The curvature of the energy in N for hard-core bosons on a square pyramid

The bonds ⟨ij⟩ are 1–2, 1–4, 1–5, 2–3, 2–5, 3–4, 3–5, 4–5. N bosons, at most one to a site, have H = Σ [V nᵢnⱼ − t(bᵢ†bⱼ + bⱼ†bᵢ)]. With E(N) the lowest eigenvalue, is G = E(N + 1) + E(N − 1) − 2E(N) positive?
  (a) N = 3; t = 1; V = −4
  (b) N = 3; t = 3 on 1–2, 1–4, 2–3, 3–4 and 2 elsewhere; V = 1 on 1–2, 1–4, 2–3, 3–4 and −2 elsewhere
  (c) N = 3; t = 3; V = −2

Bounds are rounded outwards (lower ones down, upper ones up). Percentages come from the rounded numbers as printed.

(a) Take N = 2. No off-diagonal element is positive, so by Perron–Frobenius some ground state is nonnegative and has every symmetry. Up to the site permutations (1 2 3 4) and (1 3), the amplitudes (with their weights) are ψ₁ on 11000 (4), ψ₂ on 10100 (2), ψ₃ on 10001 (4). The weight w counts the configurations that share an amplitude. H is symmetric for the squared norm Σ wψ², and ⟨H⟩ = Σ wψ(Hψ)/Σ wψ². On the amplitudes, H acts as
  (Hψ)₁ = −4ψ₁ − 2ψ₂ − 2ψ₃
  (Hψ)₂ = −4ψ₁ − 2ψ₃
  (Hψ)₃ = −2ψ₁ − ψ₂ − 6ψ₃
For any positive ψ, the lowest level is a weighted average of the entry-by-entry ratios Hψ/ψ, as the overlap of ψ with that nonnegative ground state shows. So the least ratio is a lower bound (Barta), while ⟨H⟩ is an upper bound. ψ = (21, 17, 27) gives Hψ = (−172, −138, −221), with ratios of about −8.19, −8.12, −8.19. The least gives E(2) ≥ −172/21 ≥ −8.1905, and ⟨H⟩ = (−14448 − 4692 − 23868)/(1764 + 578 + 2916) ≤ −8.1795.

Take N = 3. The amplitudes (with their weights) are ψ₁ on 11100 (4), ψ₂ on 11001 (4), ψ₃ on 10101 (2). Now
  (Hψ)₁ = −10ψ₁ − 2ψ₂ − ψ₃
  (Hψ)₂ = −2ψ₁ − 12ψ₂ − 2ψ₃
  (Hψ)₃ = −2ψ₁ − 4ψ₂ − 8ψ₃
ψ = (13, 22, 17) gives Hψ = (−191, −324, −250), with ratios of about −14.69, −14.73, −14.71. The least gives E(3) ≥ −162/11 ≥ −14.7273, and ⟨H⟩ = (−9932 − 28512 − 8500)/(676 + 1936 + 578) ≤ −14.7159.

Take N = 4. The amplitudes (with their weights) are ψ₁ on 11110 (1), ψ₂ on 11101 (4). Now
  (Hψ)₁ = −16ψ₁ − 4ψ₂
  (Hψ)₂ = −ψ₁ − 22ψ₂
ψ = (20, 33) gives Hψ = (−452, −746), with ratios of about −22.6, −22.61. The least gives E(4) ≥ −746/33 ≥ −22.6061, and ⟨H⟩ = (−9040 − 98472)/(400 + 4356) ≤ −22.6055.

Hence G ≥ −22.6061 − 8.1905 − 2·(−14.7159) = −1.3648 and G ≤ −22.6055 − 8.1795 − 2·(−14.7273) = −1.3304, a range of 2.5% of the uncertified numerical value −1.353. So G < 0, and N = 3 minimizes E − μN at no chemical potential μ.

(b) Take N = 2. Up to the site permutations (1 2 3 4) and (1 3), the amplitudes (with their weights) are ψ₁ on 11000 (4), ψ₂ on 10100 (2), ψ₃ on 10001 (4). Now
  (Hψ)₁ = ψ₁ − 6ψ₂ − 4ψ₃
  (Hψ)₂ = −12ψ₁ − 4ψ₃
  (Hψ)₃ = −4ψ₁ − 2ψ₂ − 8ψ₃
ψ = (27, 37, 38) gives Hψ = (−347, −476, −486), with ratios of about −12.85, −12.86, −12.79. The least gives E(2) ≥ −476/37 ≥ −12.8649, and ⟨H⟩ = (−37476 − 35224 − 73872)/(2916 + 2738 + 5776) ≤ −12.8234.

Take N = 3. The amplitudes (with their weights) are ψ₁ on 11100 (4), ψ₂ on 11001 (4), ψ₃ on 10101 (2). Now
  (Hψ)₁ = −4ψ₁ − 4ψ₂ − 2ψ₃
  (Hψ)₂ = −4ψ₁ − 3ψ₂ − 6ψ₃
  (Hψ)₃ = −4ψ₁ − 12ψ₂ − 4ψ₃
ψ = (14, 21, 30) gives Hψ = (−200, −299, −428), with ratios of about −14.29, −14.24, −14.27. The least gives E(3) ≥ −100/7 ≥ −14.2858, and ⟨H⟩ = (−11200 − 25116 − 25680)/(784 + 1764 + 1800) ≤ −14.2585.

Take N = 4. The amplitudes (with their weights) are ψ₁ on 11110 (1), ψ₂ on 11101 (4). Now
  (Hψ)₁ = 4ψ₁ − 8ψ₂
  (Hψ)₂ = −2ψ₁ − 10ψ₂
ψ = (17, 32) gives Hψ = (−188, −354), with ratios of about −11.06, −11.06. The least gives E(4) ≥ −177/16 = −11.0625, and ⟨H⟩ = (−3196 − 45312)/(289 + 4096) ≤ −11.0622.

Hence G ≥ −11.0625 − 12.8649 − 2·(−14.2585) = 4.5896 and G ≤ −11.0622 − 12.8234 − 2·(−14.2858) = 4.686, a range of 2.1% of the numerical value 4.631. So G > 0, and at any chemical potential μ strictly between −1.3936 and 3.196, E − μN is lower at N = 3 than at 2 or 4.

(c) Take N = 2. Up to the site permutations (1 2 3 4) and (1 3), the amplitudes (with their weights) are ψ₁ on 11000 (4), ψ₂ on 10100 (2), ψ₃ on 10001 (4). Now
  (Hψ)₁ = −2ψ₁ − 6ψ₂ − 6ψ₃
  (Hψ)₂ = −12ψ₁ − 6ψ₃
  (Hψ)₃ = −6ψ₁ − 3ψ₂ − 8ψ₃
ψ = (11, 13, 13) gives Hψ = (−178, −210, −209), with ratios of about −16.18, −16.15, −16.08. The least gives E(2) ≥ −178/11 ≥ −16.1819, and ⟨H⟩ = (−7832 − 5460 − 10868)/(484 + 338 + 676) ≤ −16.1281.

Take N = 3. The amplitudes (with their weights) are ψ₁ on 11100 (4), ψ₂ on 11001 (4), ψ₃ on 10101 (2). Now
  (Hψ)₁ = −10ψ₁ − 6ψ₂ − 3ψ₃
  (Hψ)₂ = −6ψ₁ − 6ψ₂ − 6ψ₃
  (Hψ)₃ = −6ψ₁ − 12ψ₂ − 4ψ₃
ψ = (33, 32, 38) gives Hψ = (−636, −618, −734), with ratios of about −19.27, −19.31, −19.32. The least gives E(3) ≥ −367/19 ≥ −19.3158, and ⟨H⟩ = (−83952 − 79104 − 55784)/(4356 + 4096 + 2888) ≤ −19.2980.

Take N = 4. The amplitudes (with their weights) are ψ₁ on 11110 (1), ψ₂ on 11101 (4). Now
  (Hψ)₁ = −8ψ₁ − 12ψ₂
  (Hψ)₂ = −3ψ₁ − 16ψ₂
ψ = (15, 14) gives Hψ = (−288, −269), with ratios of about −19.2, −19.21. The least gives E(4) ≥ −269/14 ≥ −19.2143, and ⟨H⟩ = (−4320 − 15064)/(225 + 784) ≤ −19.2111.

Hence G ≥ −19.2143 − 16.1819 − 2·(−19.298) = 3.1998 and G ≤ −19.2111 − 16.1281 − 2·(−19.3158) = 3.2924, a range of 2.8% of the numerical value 3.257. So G > 0, and at any chemical potential μ strictly between −3.1161 and 0.0837, E − μN is lower at N = 3 than at 2 or 4.